Temple and Schur bounds for Fe₄ as a sulfide-bridged cubane

All 4 sites are Fe²⁺ (s = 2). H = Σ J Sᵢ·Sⱼ over 6 bonds (model values, cm⁻¹):
J = 60 on 1–3
J = 50 on 1–2, 2–3, 2–4, 3–4
J = 40 on 1–4
Bound E(S), the lowest energy of total spin S, and find the ground state's spin.

Bounds are rounded outwards (lower ones down, upper ones up), and the squared elements w and the terms of Schur's sum are rounded up. Errors and differences come from the printed numbers.

With S(…) summing spins, H is H₀ = 40 S₁·S₄ + 50 S(1,4)·S₃ + 50 S(1,3,4)·S₂ plus V = 10 S₁·S₃. If S(1,4) and S(1,3,4) have spins a and b, H₀ has Kambe's levels ε = −5 a(a+1) + 25 S(S+1) − 540. Also 10 S₁·S₃ ≥ −10×2×(2 + 1) = −60.

By Weyl, a sector's nth level is at least its nth ε − 60; ρ is this bound for n = 2. Its first Kambe state has ⟨H⟩ = η ≥ E, where each bond of V adds J × projection factors × the dot product of the groups it joins. V's squared elements w to other states follow from 6j symbols, and only nonzero ones are listed. Temple gives E ≥ η − Σw/(ρ − η) if η < ρ. The Schur complement gives E ≥ L if L < ρ and Σ w/(ε − 60 − L) ≤ η − L.

S = 0, 5 multiplets: (a, b) = (4, 2) at ε = −640, (3, 2) at −600, (2, 2) at −570, (1, 2) at −550, …
  η = −640 + 10×(1/2)×(−10) = −690, and ρ = −660.
  To (3, 2) at −600: w = 10²×9/7 < 128.6
  Temple: E ≥ −690 − 128.6/30 ≥ −694.29.
  Schur: L = −693.81 works, as 128.6/33.81 ≤ 3.804 ≤ 3.81.

S = 1, 12 multiplets: (a, b) = (4, 2) at ε = −590, (4, 3) at −590, (3, 1) at −550, (3, 2) at −550, …
  η = −590 + 10×(1/2)×(−10) = −640. The lowest ε is degenerate, so Weyl's E ≥ −650 stands.

Diagonalization certifies −692.21072 ≤ E(0) ≤ −692.21071. Errors from that upper end, relative to η − E ≈ −690 + 692.21071 = 2.21071, with Schur and Ritz keeping the lowest Kambe states exactly:
  Weyl: ≥ −700 (352%)
  Temple: ≥ −694.29 (94%)
  1 state: ≥ −693.81 (72%), ≤ −690 (100%)
  2 states: ≥ −692.309 (4.4%), ≤ −692.07 (6.4%)
  3 states: ≥ −692.2157 (0.23%), ≤ −692.2028 (0.36%)
  4 states: ≥ −692.21106 (0.016%), ≤ −692.21023 (0.022%)
Second-order perturbation theory, −690 − 128.6/40 ≈ −693.22, is too low by 46% of η − E.

For other spins Weyl gives E(2) ≥ −550 from (4, 2), E(3) ≥ −400 from (4, 2), E(4) ≥ −200 from (4, 2), and no less for the rest. So S = 0 is lowest, by between −650 + 692.21071 = 42.21071 and −640 + 692.21072 = 52.21072 cm⁻¹.